Ground-state energy of soft matter on a line with the dome-shaped repulsion max(0, 1 − (r/1.2)²)³

Identical classical particles lie on a line at mean density 1, with the pair energy v(r) = max(0, 1 − (r/1.2)²)³. They may coincide. Bound e₀, the infimum of the energy per particle e over all periodic configurations, with any cell and any number of particles in it.

Bounds are rounded outwards (lower ones down, upper ones up) after allowing for numerical error, which can move even a round value. Unless stated otherwise, gaps come from the printed bounds, and shares of the gap are rounded so that they add up.

Poisson summation gives, for any smooth and rapidly falling radial h,
e = [ĥ(0) − h(0)]/2 + ½ Σ n (v − h)(r) + ½ Σ m ĥ(k),
where n is the mean number of partners at distance r, m ≥ 0 is the Bragg intensity at |k| > 0 (1 for each reciprocal vector of a lattice), and transforms use exp(−2πik·x). The first term is Cohn and Kumar's bound if h ≤ v and ĥ ≥ 0. Numerically v̂(0) = 1.097, and v̂ dips to −0.024 at k = 1.09, so h = v isn't allowed. The evenly spaced crystal has its first Bragg shell at 1.000, and putting that at the dip would take (1.000/1.09) = 0.92 particles per site.

The best trial crystal from a wider scan, and four of its rivals, with each pair on a site costing v(0) = 1. Both v and e use the unrounded r, and e covers all shells, with the tail bounded.
crystal | per site | first three r (n) on other sites | v(r) | e, at most
evenly spaced | 1 | 1 (2), 2 (2), 3 (2) | 0.0285, 0, 0 | 0.028527949246
evenly spaced | 2 | 2 (4), 4 (4), 6 (4) | 0, 0, 0 | 0.501
evenly spaced | 3 | 3 (6), 6 (6), 9 (6) | 0, 0, 0 | 1.001
evenly spaced | 4 | 4 (8), 8 (8), 12 (8) | 0, 0, 0 | 1.51
evenly spaced | 5 | 5 (10), 10 (10), 15 (10) | 0, 0, 0 | 2.01

A certificate of degree 3. With x = πr² and y = πk², the transform takes x, x², x³ times e⁻ˣ to 0.5 − y, 0.75 − 3y + y², 1.875 − 11.25y + 7.5y² − y³ times e⁻ʸ. So
h = (0.7164 + 0.1163x + 0.1511x² − 0.06171x³) e⁻ˣ has
ĥ = (0.77216875 + 0.1246375y − 0.311725y² + 0.06171y³) e⁻ʸ.
Interval arithmetic proves h ≤ v and ĥ ≥ 0. It's nearly tight at r = 1 (v = 0.02853, h = 0.02851) and k = 1 (ĥ = 2.3×10⁻⁵). With ĥ(0) = 0.77217 it gives e₀ ≥ 0.02788.

Higher degrees, verified in the same way, with the best of five widths. Gaps are relative to the upper bound. The shells (uncertified) are the first with a weight over 0.001 in the relaxed optimum, the cheapest n, m ≥ 0 that obey Poisson's formula to that degree. No configuration need have them.
degree | x/πr² | r (n) | k (m) | lower bound | gap | seconds (for that width)
3 | 1 | 1.002 (2.02) | 1.002 (2.02) | 0.027922 | 2.1% | 0.04
7 | 1 | 1 (2), 2 (2) | 1 (2), 2 (2) | 0.0285278779 | 0.00025% | 0.1
15 | 0.8 | 1 (2), 2 (2), 3 (2) | 1 (2), 2 (2) | 0.028527949221 | 8.8×10⁻⁸% | 0.2
So 0.028527949221 ≤ e₀ ≤ 0.028527949246.

The gap, from unrounded values, shell by shell in the best trial state:
shell | n or m | share of gap
r = 1 | 2 | 8.1%
r = 2 | 2 | 25.9%
r = 3 | 2 | 20.5%
k = 1 | 2 | 16.8%
k = 2 | 2 | 26.7%
k = 3 | 2 | 1.8%
Farther shells supply 0.2%.

The last h also proves e₀ ≥ 0.38901882968ρ − 0.360490880459 at every density ρ.